Lowest level of a decomino with free and repulsive walls

· · · A
B C D E
F G H ·
I · J ·

In the union of these 10 unit squares, a particle has the energy ∫|∇ψ|² + ∮αψ², so that ∂ψ/∂n + αψ = 0 on the boundary. Here α = 5 along the right of HJ and the bottom of J; and α = 0 (free, or Neumann) on every other wall. Bound the lowest eigenvalue λ, in the continuum. Also bound s = ∫ψ² over the walls with α = 5, for the normalized ground state.

Bounds are rounded outwards (lower ones down, upper ones up). Gaps and the bounds on s come from the printed numbers.

A constant ψ gives λ ≤ (5×3)/10 = 3/2. Along a straight run of squares, the energy per unit probability is at least the lowest level of an interval with the same length and end coefficients.

direction | runs | length | α at the ends | level ≥
along x | A, I | 1 | 0, 0 | 0
along x | BCDE | 4 | 0, 0 | 0
along x | FGH | 3 | 0, 5 | 0.241
along x | J | 1 | 0, 5 | 1.726
along y | AE, CG | 2 | 0, 0 | 0
along y | BFI | 3 | 0, 0 | 0
along y | DHJ | 3 | 0, 5 | 0.241

No square's two runs are cheaper than A's, so slicing gives only λ ≥ 0.

From above, try a piecewise bilinear ψ with these corner values:

 ·  ·  · 11 11
17 16 12 10 10
18 16 11  5  9
19 17  7  1  ·
20 20  1  0  ·

Summed over A to J, ∫|∇ψ|² = (6 + 16 + 124 + 166 + 94 + 30 + 376 + 312 + 34 + 172)/6 = 665/3 and ∫ψ² = (3972 + 10108 + 6868 + 3328 + 2644 + 11040 + 6034 + 1452 + 13012 + 262)/36 = 14680/9. The integral of ψ² is 11 where α = 5. So λ ≤ 249/1468 ≤ 0.1697.

Hersch's method gives each shared edge its own number p, and adds p∫ψ² over that edge to the energy on one side and −p∫ψ² on the other, which changes nothing in total. Each square then separates into intervals with these Robin coefficients at their ends (α at walls), and λ is at least the lowest square's level. The table gives each interval's two coefficients and its ground state, with rounded constants and coordinates measured within the square, and adds up the exact levels, each rounded down.

square | x ends: ground state | y ends: ground state | level ≥
A | (0, 0): 1 | (0.12, 0): cos(0.340(1−y)) | 0.115
B | (0, 0.15): cos(0.378x) | (−0.03, 0): cosh(0.174(1−y)) | 0.142 − 0.031 = 0.111
C | (−0.15, 0.2): cos(0.140x + 0.82) | (0.1, 0): cos(0.311(1−y)) | 0.019 + 0.096 = 0.115
D | (−0.2, −0.26): cosh(0.692x − 0.30) | (0.76, 0): cos(0.775(1−y)) | −0.480 + 0.601 = 0.121
E | (0.26, 0): cos(0.489(1−x)) | (0, −0.12): cosh(0.353y) | 0.238 − 0.125 = 0.113
F | (0, 0.23): cos(0.462x) | (−0.12, 0.03): cosh(0.311(1−y) + 0.097) | 0.213 − 0.097 = 0.116
G | (−0.23, 0.63): cos(0.474x + 0.45) | (0, −0.1): cosh(0.322y) | 0.224 − 0.104 = 0.120
H | (−0.63, 5): sin(0.698(1−x) + 0.14) | (1.39, −0.76): sinh(0.595y + 0.46) | 0.486 − 0.354 = 0.132
I | (0, 0): 1 | (0, 0.12): cos(0.340y) | 0.115
J | (0, 5): cos(1.31x) | (5, −1.39): sinh(1.26y + 0.26) | 1.726 − 1.597 = 0.129

Hence λ ≥ 0.111, set by B. Subdividing tightens this. Each row below uses the optimal p on its grid for the lower bound, and Rayleigh–Ritz with piecewise biquadratic functions for the upper one. Graded parts grow as 1:3:5:… from both ends.

parts per side | numbers p | functions | lower | upper | gap/upper | time
1 | 11 | 59 | 0.116 | 0.149 | 22% | 10 ms
2 equal | 62 | 197 | 0.130 | 0.145 | 10% | 30 ms
4 graded | 284 | 713 | 0.1381 | 0.1422 | 2.9% | 50 ms
8 graded | 1208 | 2705 | 0.1406 | 0.1418 | 0.85% | 0.2 s
16 graded | 4976 | 10529 | 0.14141 | 0.14170 | 0.20% | 0.8 s

If α = 5 is changed to β, the old ground state shows that the new level is at most 0.14170 + (β − 5)s.

β | lower | upper | hence
2.5 | 0.12414 | 0.12447 | s ≤ 0.00703
4.5 | 0.13893 | 0.13940 | s ≤ 0.00554
5.5 | 0.14319 | 0.14371 | s ≥ 0.00298
7.5 | 0.14898 | 0.14958 | s ≥ 0.00291

The best biquadratic trial state has s = 0.00428, with 96.4% along the right of HJ and 3.6% along the bottom of J.